Weighted clusters for the transverse-field Ising ferromagnet on the columnar dimer square lattice, J = (−1, −0.5, −0.6), h = 2.5

Spins 1/2 with Pauli matrices X, Y, Z sit on the infinite columnar dimer square lattice. Its 2D cell has two sites (A1, A2), and A2(−1,0) is A2 shifted by (−1,0) cells. Each cell's four bonds form three symmetry classes:
class 1, J₁ = −1: A1–A2 (making dimers)
class 2, J₂ = −0.5: A1–A2(−1,0) (making dimers)
class 3, J₃ = −0.6: A1–A1(0,1), A2–A2(0,1) (making chains)
H = Σ J ZᵢZⱼ − h Σ Xᵢ counts each bond once, with h = 2.5. Bound the ground-state energy per site, e.

Bounds are rounded outwards (lower ones down, upper ones up). Gaps and percentages come from the printed numbers.

Let z₁, z₂, z₃ be the means of ⟨ZZ⟩ over each class and x that of ⟨X⟩ over the sites. Then e = −0.5 z₁ − 0.25 z₂ − 0.6 z₃ − 2.5 x. A site's X term anticommutes with its half of its bonds, of norm 1.35. Their squares add, so e ≥ −√(2.5² + 1.35²) ≥ −2.8413.

Any state bounds e from above. These repeat a unit along the given cell vectors, perhaps with commuting or disjoint gates on top, so that interval arithmetic can evaluate them on the infinite lattice.
optimized unit | repeated by | e ≤
two unentangled spins | (1,0) (0,1) | −2.5074
two spins with 4 commuting gates exp(−iθSᶻSᶻ), one a bond, in local axes | (1,0) (0,1) | −2.5943
one 16-site cluster | (2,1) (0,4) | −2.5877
one 16-site cluster joined by three 4-site gates | (2,0) (0,4) | −2.6026

For Anderson's cluster bound, spread one cell's total couplings, −1 for z₁, −0.5 for z₂, −1.2 for z₃ and −5 for x, over the matching terms in a cluster, to make an operator W. Averaged over its symmetry copies, ⟨W⟩ = 2e in the ground state, so e ≥ λ/2 for its lowest eigenvalue λ. The weights can be tuned, and other terms added with weights that cancel over equivalent places, since neither changes that average. These are five of 38 clusters tried with tuned weights, each the best trade-off of bound and simplicity in its size range, except III, picked as a weaker contrast:
I, A1 with its four neighbours and two further sites: A1, A2(−1,0), A2, A1(0,1), A1(0,−1), A2(0,1), A2(0,−1)
II, a class-1 bond with its six neighbours: A1, A2, A1(1,0), A2(−1,0), A1(0,1), A1(0,−1), A2(0,1), A2(0,−1)
III, a square with four of its eight neighbours: A1, A1(0,1), A2(−1,1), A2(−1,0), A2, A1(−1,0), A2(0,1), A1(−1,1)
IV, a class-1 bond with its six neighbours and two further sites: A1, A2, A1(1,0), A2(−1,0), A1(−1,0), A2(1,0), A1(0,1), A1(0,−1), A2(0,1), A2(0,−1)
V, a square with its eight neighbours: A1, A2, A2(0,1), A1(0,1), A1(0,−1), A2(0,−1), A1(0,2), A2(0,2), A1(1,0), A2(−1,0), A1(1,1), A2(−1,1)

The table has certified lower bounds on e, with the number of free weights in brackets. The gap is from a row's best bound to the best trial state's energy, relative to that energy's magnitude, 2.6026.
cluster | sites | bonds by class | equal weights | tuned weights | added pair terms | added three-site terms | gap | seconds
I | 7 | 3+1+4 | −2.6799 | −2.6349 (6) | −2.6324 (16) | −2.6324 (61) | 1.1% | 0.6
II | 8 | 3+2+4 | −2.6851 | −2.6266 (3) | −2.6261 (5) | −2.6261 (12) | 0.90% | 0.7
III | 8 | 4+2+4 | −2.6630 | −2.6500 (2) | −2.6498 (4) | −2.6498 (11) | 1.8% | 0.5
IV | 10 | 5+2+4 | −2.6904 | −2.6240 (5) | −2.6216 (15) | −2.6216 (50) | 0.73% | 2
V | 12 | 4+4+8 | −2.6649 | −2.6169 (5) | −2.6137 (20) | not run | 0.43% | 5
On V, tuned weights close 77% of the gap from −2.6649 and added pair terms 5.1%. The 7 sites of I beat the 8 of III by 0.0174.

Number the sites of II from 1 to 8. Each row's terms share its weight evenly.
for | terms | equal weight | mean in a ground state of that W | tuned weight
z₁ | 1–2 | −1/3 | 0.376 | −0.8
z₁ | 5–7, 6–8 | −2/3 | 0.321 | −0.2
z₂ | 1–4, 2–3 | −0.5 | 0.224 | −0.5
z₃ | 1–5, 1–6, 2–7, 2–8 | −1.2 | 0.318 | −1.2
x | 1, 2 | −1.25 | 0.842 | −3.9
x | 3, 4 | −1.25 | 0.973 | −0.2
x | 5, 6, 7, 8 | −2.5 | 0.907 | −0.9
Equal weights let x be 0.842 on site 1 but 0.973 on the equivalent site 3. Tuning gives these two terms the weights −2.0 and −0.10, and both means become 0.926 in a mixture of the tuned W's lowest states. With these rounded weights, interval Cholesky factorization proves W ≥ −5.2553, so e ≥ −2.6277. The table's −2.6266 comes from a separate certificate, with the weights tuned to seven decimals.

The best lower bound is the table's entry for V with added pair terms, whose certificate isn't printed. So −2.6137 ≤ e ≤ −2.6026, which is 0.0952 to 0.1063 below the unentangled state's −2.5074. Quantum Monte Carlo on 960 sites at temperature 1/10 gives an uncertified −2.6051 ± 0.0008.
uncertified mean | optimum of cluster V | best trial state | difference × coefficient in e
z₁ | 0.2449 | 0.2118 | 0.0166
z₂ | 0.1648 | 0.1085 | 0.0141
z₃ | 0.1798 | 0.1360 | 0.0263
x | 0.9368 | 0.9552 | −0.0460
The last column adds up to 0.0110, which differs from cluster V's gap of 0.0111 owing to rounding.

Retuning cluster IV, without added terms, at other values of h gives these bounds, beside its uncertified means:
h | e ≥ | z₁ | z₂ | z₃ | x
1 | −1.5389 | 0.85 | 0.85 | 0.85 | 0.39
1.5 | −1.7928 | 0.62 | 0.60 | 0.61 | 0.64
2 | −2.1744 | 0.37 | 0.31 | 0.34 | 0.85
3 | −3.0971 | 0.19 | 0.13 | 0.15 | 0.96
3.5 | −3.5803 | 0.16 | 0.10 | 0.12 | 0.97
4.5 | −4.5599 | 0.12 | 0.07 | 0.08 | 0.98
Used as a trial state at another h, the original ground state has energy e + (−x)(h − 2.5), which can't be below that row's bound. Since e ≤ −2.6026, h = 3.5 gives x ≤ (−3.5803 + 2.6026)/(−1) ≤ 0.978 and h = 2 gives x ≥ (−2.1744 + 2.6026)/0.5 ≥ 0.856.